Magnetization steps of spins 1 on a polyhedron of 8 triangles and 4 quadrilaterals

All 10 sites have spin s = 1. H = Σ J Sᵢ·Sⱼ over 20 bonds:
J = 1 on the path 1–2–…–10, 1–4, 1–10, 2–7, 2–9, 3–6, 4–6, 4–10, 5–8, 5–10, 6–8, 8–10
Bound the lowest energy E(S) of each total spin. With M the total Sᶻ, which M are provably the ground state's in H − hM?

Bounds on E(S) are rounded outwards (lower ones down, upper ones up). Gaps, steps and percentages come from the printed numbers.

The polarized state has E(10) = 20×1 = 20. A magnon Σ uᵢS⁻ᵢ lowers this by ε if εuᵢ = Σⱼ J sⱼ(uᵢ − uⱼ). Here Σⱼ J sⱼ is 3 on {1,3,7,9}, 4 on {2,5} and 5 on {4,6,8,10}, which leads to ε(ε − 3)(ε − 5)(ε − 7)(ε² − 8ε + 13)²(ε² − 9ε + 16) = 0. The largest ε is 7. With each spin split into 2s spins 1/2, magnons are bosons whose hard cores and SᶻSᶻ repulsion (J > 0) only raise the energy, so E(10 − k) ≥ 20 − 7k, and ε is the saturation field. A mode with this ε has u = 1 on {4,8} and −1 on {6,10}, and 0 elsewhere.

For S = 3, split H − 3M into solvable pieces, whose minima add up to a lower bound. S(A) sums the spins on the sites A, and a ⊗ b → c gives the sizes of two spins and of their sum. M′ is a piece's own M:
  0.75 S₂·S(1,7) − 1.5M′ is least at 1 ⊗ 2 → 1: 0.75×(−3) − 1.5×1 = −3.75; likewise S₂·S(3,9)
  0.25 S₂·S(1,3,7,9) is least at 1 ⊗ 4 → 3: 0.25×(−5) = −1.25
  0.1 S₄·S(1,3) − 0.2M′ is least at 1 ⊗ 2 → 1: 0.1×(−3) − 0.2×1 = −0.5; likewise S₆·S(3,7), S₈·S(7,9) and S₁₀·S(1,9)
  0.35 S(1,4,10)² − 0.7M′ is least at spin 0: 0.35×0 − 0.7×0 = 0; likewise S(3,4,6)², S(6,7,8)² and S(8,9,10)²
  0.15 S(4,5,6)² − 0.3M′ is least at spin 0: 0.15×0 − 0.3×0 = 0; likewise S(4,5,10)², S(5,6,8)² and S(5,8,10)²
  0.2 S(1,5)·S(4,10) − 0.4M′ is least at 2 ⊗ 2 → 1: 0.2×(−5) − 0.4×1 = −1.4; likewise S(3,5)·S(4,6), S(5,7)·S(6,8) and S(5,9)·S(8,10)
Bonds in several pieces get their full J: 0.75 + 0.25 = 1 on 1–2; 0.7 + 0.2 + 0.1 = 1 on 1–4; 2×0.3 + 2×0.2 = 1 on 4–5; 0.7 + 0.3 = 1 on 4–6 (and bonds equivalent by symmetry). The pieces' fields total 1.5 + 0.7 + 0.4 + 2×0.2 = 3 on 1, 3, 7, 9; 2×1.5 = 3 on 2; 2×0.7 + 2×0.4 + 2×0.3 + 0.2 = 3 on 4, 6, 8, 10; 4×0.4 + 4×0.3 = 2.8 on 5. The field missing on single spins costs at most 0.2×1 = 0.2. Subtract the squares' s(s+1) terms, 12. The sum is −2×3.75 − 1.25 − 4×0.5 − 4×1.4 − 0.2 − 12 = −28.55, so at M = S, E(S) ≥ −28.55 + 3S.

A moment bound minimizes ⟨H⟩ requiring only ⟨O†O⟩ ≥ 0 for spin polynomials O of a given degree (at degree 3, scalars and vectors on connected sites), and that S² acts as S(S+1) in the moments used. From degree 2 it also uses two facts about a sector's lowest state: ⟨[H, Sᵢ·Sⱼ×Sₖ]⟩ = 0, and ⟨[O, [H, O]]⟩ ≥ 0 for O = Σ c Sᵢ·Sⱼ. At S = 3 the sizes are 11 (<0.1 s), 177 (0.1 s) and 1265 (2 s) moments. Certified bounds on E(S), with the pieces retuned for each S:
S | multiplets | magnons ≥ | pieces ≥ | degree 1 ≥ | degree 2 ≥ | degree 3 ≥ | trial ≤
9 | 9 | 13.000 | 12.571 | 2.999 | 12.906 | 12.999 | 13.000
8 | 45 | 6.000 | 5.176 | −3.001 | 6.637 | 6.895 | 6.919
7 | 155 | −1.000 | −1.500 | −8.334 | 1.066 | 1.261 | 1.313
6 | 405 | −8.000 | −7.084 | −13.001 | −3.809 | −3.638 | −3.528
5 | 837 | −15.000 | −12.211 | −17.001 | −7.986 | −7.842 | −7.744
4 | 1398 | −22.000 | −16.500 | −20.334 | −11.461 | −11.320 | −11.249
3 | 1890 | −29.000 | −19.500 | −22.899 | −14.181 | −13.965 | −13.908
2 | 2025 | −36.000 | −22.000 | −24.465 | −15.986 | −15.749 | −15.701
1 | 1585 | −43.000 | −22.000 | −25.001 | −16.853 | −16.595 | −16.555
0 | 603 | −50.000 | −22.000 | −24.001 | −16.745 | −16.631 | −16.617

Relative to the spectrum's width, about 20 + 16.617 = 36.617, the worst gaps to the trial energies are 91% for magnons (at S = 0), 17% for pieces (at S = 2), 27% for degree 1 (at S = 9), 0.81% for degree 2 (at S = 1) and 0.30% for degree 3 (at S = 6).

M = S is lowest wherever its trial energy − hS is below the lower bound − hS′ of every other spin S′. That proves these steps below saturation:
  M = 0 between h = 0 and −16.595 + 16.617 = 0.022
  M = 1 between h = −16.555 + 16.631 = 0.076 and −15.749 + 16.555 = 0.806
  M = 2 between h = −15.701 + 16.595 = 0.894 and −13.965 + 15.701 = 1.736
  M = 3 between h = −13.908 + 15.749 = 1.841 and −11.32 + 13.908 = 2.588
  M = 4 between h = −11.249 + 13.965 = 2.716 and −7.842 + 11.249 = 3.407
  M = 5 between h = −7.744 + 11.32 = 3.576 and −3.638 + 7.744 = 4.106
  M = 6 between h = −3.528 + 7.842 = 4.314 and 1.261 + 3.528 = 4.789
  M = 7 between h = 1.313 + 3.638 = 4.951 and 6.895 − 1.313 = 5.582
  M = 8 between h = 6.919 − 1.261 = 5.658 and 13 − 6.919 = 6.081
  M = 9 between h = 13 − 6.895 = 6.105 and 20 − 13 = 7
The widest of these, at 9/10 of the full M, spans 13% of the saturation field.